Hydrogen in a lens-shaped cavity and an electric field

Hard paraboloids keep an electron to r + z < 2 and r − z < 4, with H = −½∇² − 1/r − z, in atomic units. Enclose E, the lowest level with L_z = 0, in the 3D continuum.

Bounds are rounded outwards (lower ones down, upper ones up), as are the least and greatest ratios before they are added. Gaps come from the printed numbers.

The cavity runs from z = −2 to 1, so the free atom gives E ≥ −0.5 − 1.

With ξ = r + z, η = r − z and ψ = f(ξ)g(η), r(H − ε)ψ/ψ = α(ξ) + β(η) − 1, where
  αf = −ξf″ − f′ + (−0.25ξ² − ½εξ)f,
  βg = −ηg″ − g′ + (0.25η² − ½εη)g.
For positive f and g that vanish at the wall, min α + min β ≥ 1 proves E ≥ ε, and max α + max β ≤ 1 proves E ≤ ε, since (H − ε)ψ/ψ then has one sign (Barta). Put ξ = 2t in f and η = 4t in g, with derivatives in t from now on. When a quotient's numerator and denominator are expanded in t^j(1 − t)^(n − j), it is a weighted mean of the ratios of their coefficients.

At ε = 0.3:
  αf = −½t f″ − 0.5f′ − (0.3t + t²)f, and a finite α needs f″(1) = −f′(1),
  f = (1 − t)(18 − 3t + 2t² − 4t³ + t⁴) = 18 − 21t + 5t² − 6t³ + 5t⁴ − t⁵,
  α = (10.5 − 4.9t + 10.4t² − 10.1t³ − 0.8t⁴ + 3.7t⁵ − t⁶)/(18 − 3t + 2t² − 4t³ + t⁴),
  with ratios 10.5/18 ≈ 0.5833, 58.1/105 ≈ 0.5533, 143.4/257 ≈ 0.5580, 192.5/334 ≈ 0.5763, 139.8/241 ≈ 0.5801, 51.9/91 ≈ 0.5703, 7.8/14 ≈ 0.5571.
  βg = −0.25t g″ − 0.25g′ − (0.6t − 4t²)g, and a finite β needs g″(1) = −g′(1),
  g = (1 − t)(7 − 7t − 3t² + 9t³ − 5t⁴ + t⁵) = 7 − 14t + 4t² + 12t³ − 14t⁴ + 6t⁵ − t⁶,
  β = (3.5 − 4.7t + 4.7t² + 2.3t³ − 26.4t⁴ + 39t⁵ − 20.6t⁶ + 4t⁷)/(7 − 7t − 3t² + 9t³ − 5t⁴ + t⁵),
  with ratios 3.5/7 ≈ 0.5000, 19.8/42 ≈ 0.4714, 50/102 ≈ 0.4902, 77.8/134 ≈ 0.5806, 58.3/106 ≈ 0.5500, 23.6/52 ≈ 0.4538, 7.2/15 ≈ 0.4800, 1.8/2 ≈ 0.9000.
Since 0.553 + 0.453 > 1, E ≥ 0.3.

At ε = 0.6:
  αf = −½t f″ − 0.5f′ − (0.6t + t²)f,
  f = (1 − t)(5 − t²) = 5 − 5t − t² + t³,
  α = (2.5 + 1.5t − 5t² + 0.6t³ + t⁴)/(5 − t²),
  with ratios 2.5/5 ≈ 0.5000, 11.5/20 ≈ 0.5750, 14.5/29 ≈ 0.5000, 5.1/18 ≈ 0.2833, 0.6/4 ≈ 0.1500.
  βg = −0.25t g″ − 0.25g′ − (1.2t − 4t²)g,
  g = (1 − t)(6 − 4t − 7t² + 13t³ − 8t⁴ + 2t⁵) = 6 − 10t − 3t² + 20t³ − 21t⁴ + 10t⁵ − 2t⁶,
  β = (2.5 − 1.7t − 10.7t² + 36.9t³ − 61.6t⁴ + 61.6t⁵ − 34.4t⁶ + 8t⁷)/(6 − 4t − 7t² + 13t³ − 8t⁴ + 2t⁵),
  with ratios 2.5/6 ≈ 0.4167, 15.8/38 ≈ 0.4158, 31.6/95 ≈ 0.3326, 45.4/128 ≈ 0.3547, 32.5/104 ≈ 0.3125, 18.2/52 ≈ 0.3500, 5.4/15 ≈ 0.3600, 0.6/2 ≈ 0.3000.
Since 0.575 + 0.417 < 1, E ≤ 0.6.

Polynomials fitted to flatten α and β do better, and are checked exactly. Numerical solutions guide the fits and each ε. The ranges are taken at ε ≈ E, and gaps are relative to the rise 0.916 above the free level.
degree | range of α | range of β | lower | upper | relative gap | seconds
2 | 1.1 | 3.4 | −1.6 | 6.2 | 8.5 | 0.1
3 | 0.14 | 0.19 | 0.1 | 1.2 | 1.2 | 0.2
4 | 0.042 | 0.15 | 0.28 | 0.66 | 0.41 | 0.2
6 | 1.8e-4 | 0.0019 | 0.4142 | 0.4180 | 0.0041 | 0.1
8 | 4.1e-6 | 5.9e-4 | 0.4158 | 0.4169 | 0.0012 | 0.2
11 | 1.6e-9 | 1.9e-6 | 0.4163832 | 0.4163865 | 3.6e-6 | 0.2
15 | 1.1e-14 | 7.4e-11 | 0.41638478672 | 0.41638478686 | 1.5e-10 | 0.3
α and β approach the separation constants 0.5419 and 0.4581 (uncertified).

Varying the coefficient of z:
coefficient of z | lower | upper
1 | −0.36952 | −0.36951
0 | 0.12669 | 0.12670
−1 | 0.41638 | 0.41639
−2 | 0.55263 | 0.55264
E is concave in that coefficient, so at −1 the chords give −0.29 ≤ ⟨z⟩ ≤ −0.13.